Density-matrix bounds for H₂AsNH₂ as the As–N bond stretches, (6e, 6o)

The model geometry is C1, with these bond lengths in Å: As–N 1.84; N–H1 1.01; N–H2 1.01; As–H3 1.54; As–H4 1.52. Angles: H1–N–As 113°, H2–N–As 117°, H3–As–N 101°, H4–As–N 96°. Dihedrals: H1–N–As–H3 −100°, H2–N–As–H3 30°, H4–As–N–H1 168°. From there As–N is set to r = 1.6, 1.84, 2.2, 2.7, 3.1, 3.7 and 4.6 Å, the pieces moving rigidly. At each point H is the Coulomb Hamiltonian of 6 electrons in the 6 natural orbitals of a singlet CASSCF/cc-pVDZ solution, with 19 inner orbitals kept full. This finite model is defined by its integrals in double precision, and its lower bounds say nothing about the continuum.

Orbitals at 1.84 Å (main atomic weights):
1: σ(N–H1); N 2p 46%, H1 1s 28%
2: σ(As–N, As–H4); N 2p 40%, As 4p 29%
3: σ(As–N, As–H4); As 4p 35%, H4 1s 30%, N 2p 28%
4: σ*(As–N); As 4p 34%, N 2p 15%, As 4s 14%, non-valence 14%
5: σ*(As–H4); As 4p 50%, H4 1s 35%
6: σ*(N–H1); H1 1s 54%, N 2p 30%

E(r) is H's lowest singlet eigenvalue, in millihartree (mEh) from −2290.931 hartree. The correlation energy will mean its depth below the restricted Hartree–Fock solution of H that is reached from Φ, the closed-shell determinant of these orbitals with most weight in that state. How do the lower bounds hold up along this path, and do MP2 or coupled cluster fall below them?

Energy bounds are rounded outwards (lower ones down, upper ones up), and MP2, CCSD and CCSD(T) energies towards E. The bounds' gaps, and the percentages that follow, come from the printed numbers, and are rounded up where marked ≤.

⟨H⟩ is linear in the one- and two-electron density matrices (the moments), so its minimum under conditions that every state obeys is a lower bound, here certified in interval arithmetic. The minimizing moments are called the optimum. With annihilators a, occupations n = a†a and their total N, ⟨B†B⟩ ≥ 0 for any linear combination B of monomials aa (D), a†a† (Q) or a†a (G). For aaa (T1) or a†aa (T2), the three-electron terms cancel in ⟨B†B + BB†⟩ ≥ 0. The moments are spin-invariant, and obey the sum rules ⟨X(N − 6)⟩ = ⟨XS_z⟩ = 0 for X = 1 or a†a.

Full CI gives the trial state Ψ, which is numerically exact, so the gaps below are the lower bounds' own slack.
r | natural occupations | weight of Φ | correlation energy | E ≤
1.6 Å | 1.98 1.98 1.98 0.02 0.02 0.01 | 0.97 | 54.1 | −14.019
1.84 Å | 1.98 1.98 1.97 0.02 0.02 0.02 | 0.97 | 58.9 | −59.245
2.2 Å | 1.98 1.97 1.94 0.06 0.03 0.02 | 0.95 | 70.4 | −35.036
2.7 Å | 1.98 1.97 1.71 0.29 0.03 0.02 | 0.83 | 105 | 11.739
3.1 Å | 1.98 1.97 1.40 0.60 0.03 0.02 | 0.68 | 151 | 23.491
3.7 Å | 1.98 1.97 1.16 0.84 0.03 0.02 | 0.57 | 199 | 26.230
4.6 Å | 1.98 1.97 1.04 0.96 0.03 0.02 | 0.51 | 234 | 27.023

Lower bounds, with each gap as a share of the correlation energy:
r | DQ | DQG | DQG+T1 | DQG+T1+T2
1.6 Å | −101.1 (161%) | −15.919 (3.5%) | −14.338 (0.59%) | −14.072 (0.098%)
1.84 Å | −151.0 (156%) | −61.62 (4.0%) | −59.639 (0.67%) | −59.317 (0.12%)
2.2 Å | −143.1 (154%) | −37.93 (4.1%) | −35.533 (0.71%) | −35.109 (0.10%)
2.7 Å | −388 (381%) | 8.45 (3.1%) | 11.442 (0.28%) | 11.704 (0.033%)
3.1 Å | −507 (351%) | 20.80 (1.8%) | 23.364 (0.084%) | 23.478 (0.0086%)
3.7 Å | −626 (328%) | 24.400 (0.92%) | 26.189 (0.021%) | 26.227 (0.0015%)
4.6 Å | −754 (334%) | 25.733 (0.55%) | 27.013 (0.0043%) | 27.022 (≤ 0.00043%)
mean seconds | 0.09 | 0.2 | 0.4 | 2.3

Next is the DQG optimum, uncertified. An eigenvalue is the least value of a condition's mean square over B with coefficients of norm 1 (– if above −10⁻⁵).
r | DQG gap | largest difference from Ψ's occupations | T1 eigenvalue | T2 eigenvalue | gap closed by T1
1.6 Å | 1.900 | 0.0015 | −0.0023 | −0.0037 | 83%
1.84 Å | 2.375 | 0.0024 | −0.0029 | −0.0045 | 83%
2.2 Å | 2.894 | 0.0033 | −0.0042 | −0.0065 | 83%
2.7 Å | 3.289 | 0.0023 | −0.0057 | −0.0086 | 91%
3.1 Å | 2.691 | 0.010 | −0.0058 | −0.0086 | 95%
3.7 Å | 1.830 | 0.020 | −0.0061 | −0.0091 | 98%
4.6 Å | 1.290 | 0.020 | −0.0067 | −0.0098 | 99.2%

At 1.84 Å, Ψ has the leading weights |222000⟩ 0.966, |211110⟩ 0.0054, |022002⟩ 0.0042 (digits are occupations of that point's natural orbitals, in order). The DQG optimum violates T1, for example on orbitals 1 [σ(N–H1)], 2, 3 [σ(As–N, As–H4)], 4 [σ*(As–N)] and 6 [σ*(N–H1)]. Take B₁ = a₆↓a₆↑a₂↑, B₂ = a₆↑a₄↓a₃↑ and B₃ = a₆↑a₄↓a₁↑ (braces are anticommutators).
rounded mean of | Ψ | DQG
{B₁†, B₁} = n₂↑n₆↑n₆↓ + (1−n₂↑)(1−n₆↑)(1−n₆↓) = 1 − n₂↑ − n₆↑ − n₆↓ + n₂↑n₆↑ + n₂↑n₆↓ + n₆↑n₆↓ | 0.01605 | 0.01452
{B₂†, B₂} = n₃↑n₄↓n₆↑ + (1−n₃↑)(1−n₄↓)(1−n₆↑) | 0.00830 | 0.00742
{B₃†, B₃} = n₁↑n₄↓n₆↑ + (1−n₁↑)(1−n₄↓)(1−n₆↑) | 0.00210 | 0.00116
{B₁†, B₂} = −[n₆↑ + (1−n₆↑)]a†₂↑a†₆↓a₄↓a₃↑ = −a†₂↑a†₆↓a₄↓a₃↑ | −0.00158 | −0.00168
{B₁†, B₃} = −[n₆↑ + (1−n₆↑)]a†₂↑a†₆↓a₄↓a₁↑ = −a†₂↑a†₆↓a₄↓a₁↑ | 0.00168 | 0.00173
{B₂†, B₃} = [n₄↓n₆↑ − (1−n₄↓)(1−n₆↑)]a†₃↑a₁↑ = −(1 − n₄↓ − n₆↑)a†₃↑a₁↑ | 0.00330 | 0.00311
For B = B₁ + 2B₂ − 4B₃, the last column gives ⟨B†B + BB†⟩ = 0.01452 + 4×0.00742 + 16×0.00116 − 4×0.00168 − 8×0.00173 − 16×0.00311 = −0.00756, against 0.01029 in Ψ. Alone, this 3×3 block gains next to nothing.

That optimum also violates T2, for example on orbitals 1 [σ(N–H1)], 3 [σ(As–N, As–H4)], 5 [σ*(As–H4)] and 6 [σ*(N–H1)]. Take B₁ = a†₅↓a₆↑a₃↑ and B₂ = a†₅↓a₆↑a₁↑.
rounded mean of | Ψ | DQG
{B₁†, B₁} = n₃↑(1−n₅↓)n₆↑ + (1−n₃↑)n₅↓(1−n₆↑) = n₅↓ − n₃↑n₅↓ + n₃↑n₆↑ − n₅↓n₆↑ | 0.01397 | 0.01299
{B₂†, B₂} = n₁↑(1−n₅↓)n₆↑ + (1−n₁↑)n₅↓(1−n₆↑) | 0.00344 | 0.00228
{B₁†, B₂} = [(1−n₅↓)n₆↑ − n₅↓(1−n₆↑)]a†₃↑a₁↑ = −(n₅↓ − n₆↑)a†₃↑a₁↑ | 0.00590 | 0.00593
In the last column the cross term's size exceeds the Cauchy–Schwarz limit √(0.01299×0.00228) = 0.00544. For B = B₁ − 2B₂, ⟨B†B + BB†⟩ = 0.01299 + 4×0.00228 − 4×0.00593 = −0.00161, against 0.00413 in Ψ. Alone, this 2×2 block gains next to nothing.

At 2.7 Å, where the DQG gap is largest in mEh, Ψ has the leading weights |222000⟩ 0.834, |220200⟩ 0.140, |202020⟩ 0.011. The DQG optimum violates T2, for example on orbitals 1 [σ(N–H1)], 3 [σ(As–N)], 4 [σ*(As–N)] and 6 [σ*(N–H1)]. Take B₁ = a†₃↓a₁↓a₁↑ and B₂ = a†₄↓a₆↓a₁↑.
rounded mean of | Ψ | DQG
{B₁†, B₁} = n₁↑n₁↓(1−n₃↓) + (1−n₁↑)(1−n₁↓)n₃↓ = n₃↓ + n₁↑n₁↓ − n₁↑n₃↓ − n₁↓n₃↓ | 0.1501 | 0.1481
{B₂†, B₂} = n₁↑(1−n₄↓)n₆↓ + (1−n₁↑)n₄↓(1−n₆↓) | 0.0022 | 0.0002
{B₁†, B₂} = [n₁↑ + (1−n₁↑)]a†₁↓a†₄↓a₆↓a₃↓ = a†₁↓a†₄↓a₆↓a₃↓ | 0.0141 | 0.0181
In the last column the cross term's size exceeds the Cauchy–Schwarz limit √(0.1481×0.0002) = 0.0054. For B = B₁ − 6B₂, ⟨B†B + BB†⟩ = 0.1481 + 36×0.0002 − 12×0.0181 = −0.0619, against 0.0601 in Ψ. Alone, this 2×2 block gives E ≥ 8.56, closing 3.3% of the gap.

That optimum also violates T1, for example on orbitals 2 [σ(As–H4)], 4 [σ*(As–N)] and 5 [σ*(As–H4)]. For B = a₅↑a₄↑a₂↓, {B†, B} = n₂↓n₄↑n₅↑ + (1−n₂↓)(1−n₄↑)(1−n₅↑) = 1 − n₂↓ − n₄↑ − n₅↑ + n₂↓n₄↑ + n₂↓n₅↑ + n₄↑n₅↑ has the mean 0.0002 in Ψ, but −0.0016 in that optimum. Alone, this inequality gives E ≥ 8.51, closing 1.8% of the gap.

At 4.6 Å, Ψ has the leading weights |222000⟩ 0.508, |220200⟩ 0.467, |202020⟩ 0.0069. The DQG optimum violates T2, for example on orbitals 3 [σ(As–N)], 4 [σ*(As–N)] and 5 [σ*(As–H4)]. Take B₁ = a†₅↓a₅↑a₃↑ and B₂ = a†₅↓a₅↑a₄↑.
rounded mean of | Ψ | DQG
{B₁†, B₁} = n₃↑n₅↑(1−n₅↓) + (1−n₃↑)(1−n₅↑)n₅↓ = n₅↓ + n₃↑n₅↑ − n₃↑n₅↓ − n₅↑n₅↓ | 0.0002 | 0.0002
{B₂†, B₂} = n₄↑n₅↑(1−n₅↓) + (1−n₄↑)(1−n₅↑)n₅↓ | 0.0002 | −0.0001
{B₁†, B₂} = [n₅↑(1−n₅↓) − (1−n₅↑)n₅↓]a†₃↑a₄↑ = (n₅↑ − n₅↓)a†₃↑a₄↑ | 0.0000 | 0.0034
The last column's −0.0001 for B₂ is already impossible, and the cross term makes it worse. For B = B₁ − B₂, ⟨B†B + BB†⟩ = 0.0002 − 0.0001 − 2×0.0034 = −0.0067, against 0.0004 in Ψ. Alone, this 2×2 block, the better of two tried, gives E ≥ 25.794, closing 4.7% of the gap.

MP2, CCSD (iterated from the CISD amplitudes) and CCSD(T) are floating-point values for the same H, on the restricted Hartree–Fock solution that Φ relaxes to. A value below a lower bound is marked with the first rung that shows it. Unmarked values lie above E.
r | HOMO–LUMO gap (hartree) | MP2 | CCSD | CCSD(T)
1.6 Å | 0.97 | 0.0 | −13.943 | −13.975
1.84 Å | 0.96 | −43.3 | −59.134 | −59.181
2.2 Å | 0.73 | −14.0 | −34.853 | −34.915
2.7 Å | 0.38 | 52.3 | 12.00 | 11.920
3.1 Å | 0.26 | 84.8 | 23.614 | 23.535
3.7 Å | 0.18 | 91.9 | 26.128 < DQG+T1 | 26.083 < DQG+T1
4.6 Å | 0.13 | 60.2 | 26.77 < DQG+T1 | 26.75 < DQG+T1
CCSD is below this H's exact energy at 3.7 Å and 4.6 Å, at 4.6 Å by at least 27.022 − 26.77 = 0.252 mEh (0.11% of the correlation energy). CCSD(T) is below this H's exact energy at 3.7 Å and 4.6 Å, at 4.6 Å by at least 27.022 − 26.75 = 0.272 mEh (0.12% of the correlation energy).

One point's lower bound and another's upper bound enclose E(4.6 Å) − E(1.84 Å), which the trial energies put at 86.268.
conditions | at least | at most | width over that
DQG | 25.733 − (−59.245) = 84.978 | 27.023 − (−61.62) = 88.643 | 4.2%
DQG+T1 | 27.013 − (−59.245) = 86.258 | 27.023 − (−59.639) = 86.662 | 0.47%
DQG+T1+T2 | 27.022 − (−59.245) = 86.267 | 27.023 − (−59.317) = 86.34 | 0.085%
DQG proves that 1.84 Å is the lowest of these points in this orbital space, whereas DQ cannot rule out 1.6 Å, 2.2 Å, 2.7 Å, 3.1 Å, 3.7 Å or 4.6 Å.